An electron around a charged core in a spherical shell: local-energy bounds

In effective atomic units, H = −½∇² + 1/r acts in the 3D continuum region 2 < r < 4, with ψ = 0 on both walls. Bound E, the second level with ℓ = 2, from both sides. Levels are counted within that sector.

Bounds, including intermediate ones, are rounded outwards (lower ones down, upper ones up). Gaps and shortfalls come from the printed numbers.

Since 1/r ≥ 0.25, and the second level without it is at least 5.302, E ≥ 5.552.

Put r = 2 + 2x and write the radial function as f(x)/r. On 0 < x < 1,
  Hf = [−(1 + 2x + x²)f″ + (10 + 4x)f]/(8 + 16x + 8x²).
The boundary conditions are f(0) = 0 and f(1) = 0. Any such f with one simple node and a bounded local energy e = Hf/f is the second eigenfunction of H − e, with eigenvalue 0, so E lies between the extremes of e. The node is put at x = 1/2. For e to stay finite, f needs f″(0) = 0, f″(1) = 0 and f″(1/2) = 0.

Degree 5 allows:
  f = x(1 − x)(1 − 2x)(1 + 3x − 3x²) = x − 10x³ + 15x⁴ − 6x⁵,
  f′ = 1 − 30x² + 60x³ − 30x⁴,
  f″ = −60x + 180x² − 120x³,
  (8 + 16x + 8x²)·Hf = 70x − 56x² − 280x³ + 170x⁴ + 120x⁵ − 24x⁶,
  e = (35 + 77x + 21x² − 6x³)/(4 + 20x + 16x² − 12x³ − 12x⁴).
Expand both polynomials in x^j(1 − x)^(4 − j):
j | numerator | denominator | ratio
0 | 35 | 4 | 8.75
1 | 217 | 36 | 6.03
2 | 462 | 100 | 4.62
3 | 407 | 96 | 4.24
4 | 127 | 16 | 7.94
The denominators are positive, so f has no other zero and e is a weighted mean of the ratios. Rows 3 and 0, rounded outwards, prove 4.23 ≤ E ≤ 8.75.

Degree 7 does better:
  f = x(1 − x)(1 − 2x)(1 + 3x + x² − 8x³ + 4x⁴) = x − 6x³ − 5x⁴ + 30x⁵ − 28x⁶ + 8x⁷,
  f′ = 1 − 18x² − 20x³ + 150x⁴ − 168x⁵ + 56x⁶,
  f″ = −36x − 60x² + 600x³ − 840x⁴ + 336x⁵,
  (8 + 16x + 8x²)·Hf = 46x + 136x² − 504x³ − 374x⁴ + 1024x⁵ + 8x⁶ − 368x⁷ + 32x⁸,
  e = (23 + 137x + 113x² − 122x³ − 80x⁴ + 8x⁵)/(4 + 20x + 32x² − 12x³ − 44x⁴ + 16x⁶).
Expand both polynomials in x^j(1 − x)^(6 − j):
j | numerator | denominator | ratio
0 | 23 | 4 | 5.75
1 | 275 | 44 | 6.25
2 | 1143 | 192 | 5.95
3 | 2160 | 396 | 5.45
4 | 1947 | 372 | 5.23
5 | 757 | 128 | 5.91
6 | 79 | 16 | 4.94
Rows 6 and 1, rounded outwards, prove 4.93 ≤ E ≤ 6.25. Subdivision sharpens that to 4.93 ≤ E ≤ 5.99, with e least at x = 1.

The next level in the sector is Δ ≈ 6.17 higher. Polynomials that share a numerical solution's node, near x = 0.5089, are fitted to flatten e about its energy. Checked exactly, they give:
degree | lower | upper | gap/Δ | seconds
7 | 5.21 | 5.94 | 0.12 | 0.009
9 | 5.631 | 5.662 | 0.0050 | 0.02
11 | 5.64689 | 5.64780 | 1.5e-4 | 0.02
13 | 5.647347 | 5.647369 | 3.6e-6 | 0.03
16 | 5.647357957 | 5.647358027 | 1.1e-8 | 0.07

At E ≈ 5.647 the eigenfunction's series begins x − 5.86x³ − 1.33x⁴ + 11.4x⁵, and f begins x − 6x³ − 5x⁴ + 30x⁵. The printed f of degree 7 has ⟨r⟩ ≈ 3.000, against 2.994 for the eigenfunction (both uncertified). Its bounds are 0.17 Δ apart, while its mean energy is only 1.5e-4 Δ below E (from unrounded values). With the node held at 1/2, the fit of degree 16 gives only 5.39 ≤ E ≤ 5.90, a gap of 0.083 Δ. The comparison bound falls short of the best upper bound by 0.015 Δ (potential's minimum).

Local-energy bounds on the same level with ∂ψ/∂r = −σψ at r = 4:
σ | lower | upper
0 | 3.3536 | 3.3537
0.2 | 3.4505 | 3.4506
2 | 4.1905 | 4.1906
∞ (ψ = 0) | 5.6473 | 5.6474